Rabi model with a Kerr term: bounds on ⟨a†²a²⟩

A doublet (σz = ±1, σ₊ = σ₋† = |↑⟩⟨↓|) couples to an untruncated oscillator a. In units of a's quantum,
H = a†a + σz + 0.2a†²a² + 1.5(a + a†)(σ₊ + σ₋).
Enclose ⟨a†²a²⟩ in the lowest of the states that H connects to |0,↑⟩ (no quanta).

Bounds are rounded outwards (lower ones down, upper ones up), and pivots are rounded down. Widths come from the printed numbers.

aσ₋ annihilates |0,↑⟩, and a†σ₋ and a†σ₊ alternately generate |0,↑⟩, |1,↓⟩, |2,↑⟩, |3,↓⟩, |4,↑⟩, …. In this chain d(n) = ⟨n|H|n⟩ and β(n) = ⟨n−1|H|n⟩², counting sites from 0.
|2j,↑⟩: d(2j) = 2j + 1 + 0.2(2j)(2j−1) = 0.8j² + 1.6j + 1, β(2j) = 2.25(2j).
|2j+1,↓⟩: d(2j+1) = (2j+1) − 1 + 0.2(2j+1)(2j) = 0.8j² + 2.4j, β(2j+1) = 2.25(2j+1).
Thus d = 1, 0, 3.4, 3.2, 7.4, 8, 13, 14.4, … and β = 0, 2.25, 4.5, 6.75, 9, 11.25, 13.5, 15.75, ….

The lowest state is a trial state for H + εa†²a², whose lowest level therefore obeys E(ε) ≤ E(0) + ε⟨a†²a²⟩. So E(0) is needed from above, and E(±ε) from below. The state ψ = (101, −200, 114, −73, 27, −10, 3, −1) has Σψ² = 69365 and Σdψ² = 10201 + 44186.4 + 17052.8 + 5394.6 + 800 + 117 + 14.4 = 77766.2, and the links subtract 2(20200√2.25 + 22800√4.5 + 8322√6.75 + 1971√9 + 270√11.25 + 30√13.5 + 3√15.75) ≥ 214456, so ⟨H⟩ ≤ (77766.2 − 214456)/69365 ≤ −1.9705. Its own value of a†²a², (25992 + 31974 + 8748 + 2000 + 270 + 42)/69365 ≈ 0.995, is no bound.

For ε = 0.05, d(2j) = j² + 1.5j + 1 and d(2j+1) = j² + 2.5j. For any weight q > 0, a link can lower the energy by at most qψ(n)² + (β/q)ψ(n−1)², by a completed square. So H ≥ diag R, with R(n) = d(n) − q(n) − β(n+1)/q(n+1) and q(0) = 0. The weights q(2j) = 1.5(2j) and q(2j+1) = 1.5(2j+1) give
R(2j) = j² + 1.5j + 1 − 1.5(2j) − 1.5 = j² − 1.5j − 0.5,
R(2j+1) = j² + 2.5j − 1.5(2j+1) − 1.5 = j² − 0.5j − 3.
Beyond site 7, R(n) ≥ R(8) = 9.5 ≥ x = −1.9254, so there the pivots of H − x, eliminated inwards by p(n) = d(n) − x − β(n+1)/p(n+1), are at least q(n). From q(8) = 12, rounding down:
p(7): 18.4254 − 18/12 → 16.9254
p(6): 16.4254 − 15.75/16.9254 → 15.4948
p(5): 10.9254 − 13.5/15.4948 → 10.0541
p(4): 9.9254 − 11.25/10.0541 → 8.8064
p(3): 5.4254 − 9/8.8064 → 4.4034
p(2): 5.4254 − 6.75/4.4034 → 3.8924
p(1): 1.9254 − 4.5/3.8924 → 0.7693
p(0): 2.9254 − 2.25/0.7693 → 0.0006
All are positive, so E(0.05) ≥ −1.9254.

For ε = −0.05, d(2j) = 0.6j² + 1.7j + 1 and d(2j+1) = 0.6j² + 2.3j. The same q gives R(2j) = 0.6j² − 1.3j − 0.5 and R(2j+1) = 0.6j² − 0.7j − 3. Beyond site 7, R(n) ≥ R(9) = 3.8 ≥ x = −2.0265, and from q(8) = 12:
p(7): 14.3265 − 18/12 → 12.8265
p(6): 13.5265 − 15.75/12.8265 → 12.2985
p(5): 9.0265 − 13.5/12.2985 → 7.9288
p(4): 8.8265 − 11.25/7.9288 → 7.4076
p(3): 4.9265 − 9/7.4076 → 3.7115
p(2): 5.3265 − 6.75/3.7115 → 3.5078
p(1): 2.0265 − 4.5/3.5078 → 0.7436
p(0): 3.0265 − 2.25/0.7436 → 0.0006
So E(−0.05) ≥ −2.0265.

Hence ⟨a†²a²⟩ ≥ (−1.9254 + 1.9705)/0.05 = 0.902 and ⟨a†²a²⟩ ≤ (−1.9705 + 2.0265)/0.05 = 1.12. With more digits in the energies, and ⟨a†²a²⟩ ≈ 0.997 as the scale:
last site kept | ε | lower | upper | width/⟨a†²a²⟩
3 | ±0.1 | −0.2 | 11.0 | 11
3 | ±0.01 | −9.1 | 11.1 | 20
3 | ±0.001 | −100 | 102 | 203
7 | ±0.1 | 0.83 | 1.28 | 0.45
7 | ±0.01 | 0.976 | 1.020 | 0.044
7 | ±0.001 | 0.985 | 1.010 | 0.025
10 | ±0.1 | 0.83 | 1.28 | 0.45
10 | ±0.01 | 0.977 | 1.019 | 0.042
10 | ±0.001 | 0.9954 | 0.9996 | 0.0042

The curvature −E″(0) ≈ 4.1 adds about 4.1|ε| to the width at small ε, while errors in the energies are divided by |ε|. From the row with last site 10 and ε = ±0.001, 0.9954 ≤ ⟨a†²a²⟩ ≤ 0.9996.